Local energies for Rydberg atoms with blockade on a graph of seven sites and nine bonds

The bonds ⟨ij⟩ are 1–2, 1–3, 1–4, 2–3, 2–4, 3–4, 4–5, 5–6, 6–7. Each atom is 0 or 1 (excited, at energy δ), and bonded atoms are never both excited. Each allowed flip has amplitude −g. Enclose the lowest eigenvalue E₀ for
  (a) g = 3; δ = −1
  (b) g = 2 on site 6 and 1 elsewhere; δ = −1 on sites 4, 6 and 0 elsewhere

Bounds are rounded outwards (lower ones down, upper ones up). Percentages come from the rounded numbers as printed.

(a) No off-diagonal element is positive, so by Perron–Frobenius some ground state is nonnegative and has every symmetry. Up to the site permutations (1 2 3) and (1 2), the amplitudes (with their weights) are ψ₁ on 0000000 (1), ψ₂ on 1000000 (3), ψ₃ on 0001000 (1), ψ₄ on 0000100 (1), ψ₅ on 0000010 (1), ψ₆ on 0000001 (1), ψ₇ on 1000100 (3), ψ₈ on 1000010 (3), ψ₉ on 1000001 (3), ψ₁₀ on 0001010 (1), ψ₁₁ on 0001001 (1), ψ₁₂ on 0000101 (1), ψ₁₃ on 1000101 (3). The weight w counts the configurations that share an amplitude. H is symmetric for the squared norm Σ wψ², and ⟨H⟩ = Σ wψ(Hψ)/Σ wψ². On the amplitudes, H acts as
  (Hψ)₁ = −9ψ₂ − 3ψ₃ − 3ψ₄ − 3ψ₅ − 3ψ₆
  (Hψ)₂ = −3ψ₁ − ψ₂ − 3ψ₇ − 3ψ₈ − 3ψ₉
  (Hψ)₃ = −3ψ₁ − ψ₃ − 3ψ₁₀ − 3ψ₁₁
  (Hψ)₄ = −3ψ₁ − ψ₄ − 9ψ₇ − 3ψ₁₂
  (Hψ)₅ = −3ψ₁ − ψ₅ − 9ψ₈ − 3ψ₁₀
  (Hψ)₆ = −3ψ₁ − ψ₆ − 9ψ₉ − 3ψ₁₁ − 3ψ₁₂
  (Hψ)₇ = −3ψ₂ − 3ψ₄ − 2ψ₇ − 3ψ₁₃
  (Hψ)₈ = −3ψ₂ − 3ψ₅ − 2ψ₈
  (Hψ)₉ = −3ψ₂ − 3ψ₆ − 2ψ₉ − 3ψ₁₃
  (Hψ)₁₀ = −3ψ₃ − 3ψ₅ − 2ψ₁₀
  (Hψ)₁₁ = −3ψ₃ − 3ψ₆ − 2ψ₁₁
  (Hψ)₁₂ = −3ψ₄ − 3ψ₆ − 2ψ₁₂ − 9ψ₁₃
  (Hψ)₁₃ = −3ψ₇ − 3ψ₉ − 3ψ₁₂ − 3ψ₁₃
The row sums are −21, −13, −10, −16, −16, −19, −11, −8, −11, −8, −8, −17, −12, so E₀ ≥ −21 (Gershgorin).

For any positive ψ, the lowest level is a weighted average of the entry-by-entry ratios Hψ/ψ, as the overlap of ψ with that nonnegative ground state shows. So the least ratio is a lower bound (Barta), while ⟨H⟩ is an upper bound. ψ = (5, 3, 2, 5, 3, 5, 3, 2, 3, 2, 2, 5, 3) gives Hψ = (−72, −42, −29, −62, −42, −68, −39, −22, −39, −19, −25, −67, −42), with ratios −14.4, −14, −14.5, −12.4, −14, −13.6, −13, −11, −13, −9.5, −12.5, −13.4, −14. The least gives E₀ ≥ −29/2 = −14.5, and ⟨H⟩ = (−360 − 378 − 58 − 310 − 126 − 340 − 351 − 132 − 351 − 38 − 50 − 335 − 378)/(25 + 27 + 4 + 25 + 9 + 25 + 27 + 12 + 27 + 4 + 4 + 25 + 27) = −3207/241 ≤ −13.3070.

ψ = (19, 11, 8, 16, 10, 19, 10, 6, 11, 5, 7, 18, 11) gives Hψ = (−258, −149, −101, −217, −136, −250, −134, −75, −145, −64, −95, −240, −150), with ratios of about −13.58, −13.55, −12.625, −13.56, −13.6, −13.16, −13.4, −12.5, −13.18, −12.8, −13.57, −13.33, −13.64. The least gives E₀ ≥ −150/11 ≥ −13.6364, and ⟨H⟩ = (−4902 − 4917 − 808 − 3472 − 1360 − 4750 − 4020 − 1350 − 4785 − 320 − 665 − 4320 − 4950)/(361 + 363 + 64 + 256 + 100 + 361 + 300 + 108 + 363 + 25 + 49 + 324 + 363) ≤ −13.3747.

Hence −13.6364 ≤ E₀ ≤ −13.3747, a gap of 2.5% of the trial energy's depth below the best unsymmetrized configuration (at −3). Numerically (uncertified) E₀ ≈ −13.3816, so the lower bound has 97% of the slack.

(b) Now
  (Hψ)₁ = −3ψ₂ − ψ₃ − ψ₄ − 2ψ₅ − ψ₆
  (Hψ)₂ = −ψ₁ − ψ₇ − 2ψ₈ − ψ₉
  (Hψ)₃ = −ψ₁ − ψ₃ − 2ψ₁₀ − ψ₁₁
  (Hψ)₄ = −ψ₁ − 3ψ₇ − ψ₁₂
  (Hψ)₅ = −2ψ₁ − ψ₅ − 3ψ₈ − ψ₁₀
  (Hψ)₆ = −ψ₁ − 3ψ₉ − ψ₁₁ − ψ₁₂
  (Hψ)₇ = −ψ₂ − ψ₄ − ψ₁₃
  (Hψ)₈ = −2ψ₂ − ψ₅ − ψ₈
  (Hψ)₉ = −ψ₂ − ψ₆ − ψ₁₃
  (Hψ)₁₀ = −2ψ₃ − ψ₅ − 2ψ₁₀
  (Hψ)₁₁ = −ψ₃ − ψ₆ − ψ₁₁
  (Hψ)₁₂ = −ψ₄ − ψ₆ − 3ψ₁₃
  (Hψ)₁₃ = −ψ₇ − ψ₉ − ψ₁₂
The row sums are −8, −5, −5, −5, −7, −6, −3, −4, −3, −5, −3, −5, −3, so E₀ ≥ −8.

ψ = (4, 2, 3, 2, 4, 2, 1, 2, 1, 3, 2, 2, 1) gives Hψ = (−21, −10, −15, −9, −21, −11, −5, −10, −5, −16, −7, −7, −4), with ratios of about −5.25, −5, −5, −4.5, −5.25, −5.5, −5, −5, −5, −5.33, −3.5, −3.5, −4. The least gives E₀ ≥ −11/2 = −5.5, and ⟨H⟩ = (−84 − 60 − 45 − 18 − 84 − 22 − 15 − 60 − 15 − 48 − 14 − 14 − 12)/(16 + 12 + 9 + 4 + 16 + 4 + 3 + 12 + 3 + 9 + 4 + 4 + 3) = −491/99 ≤ −4.9595.

ψ = (13, 6, 9, 6, 13, 6, 3, 6, 3, 10, 4, 4, 2) gives Hψ = (−65, −31, −46, −26, −67, −30, −14, −31, −14, −51, −19, −18, −10), with ratios of about −5, −5.17, −5.11, −4.33, −5.15, −5, −4.67, −5.17, −4.67, −5.1, −4.75, −4.5, −5. The least gives E₀ ≥ −31/6 ≥ −5.1667, and ⟨H⟩ = (−845 − 558 − 414 − 156 − 871 − 180 − 126 − 558 − 126 − 510 − 76 − 72 − 60)/(169 + 108 + 81 + 36 + 169 + 36 + 27 + 108 + 27 + 100 + 16 + 16 + 12) = −4552/905 ≤ −5.0298.

Hence −5.1667 ≤ E₀ ≤ −5.0298, a gap of 4.5% of the trial energy's depth below the best unsymmetrized configuration (at −2). Numerically E₀ ≈ −5.0468, so the lower bound has 88% of the slack.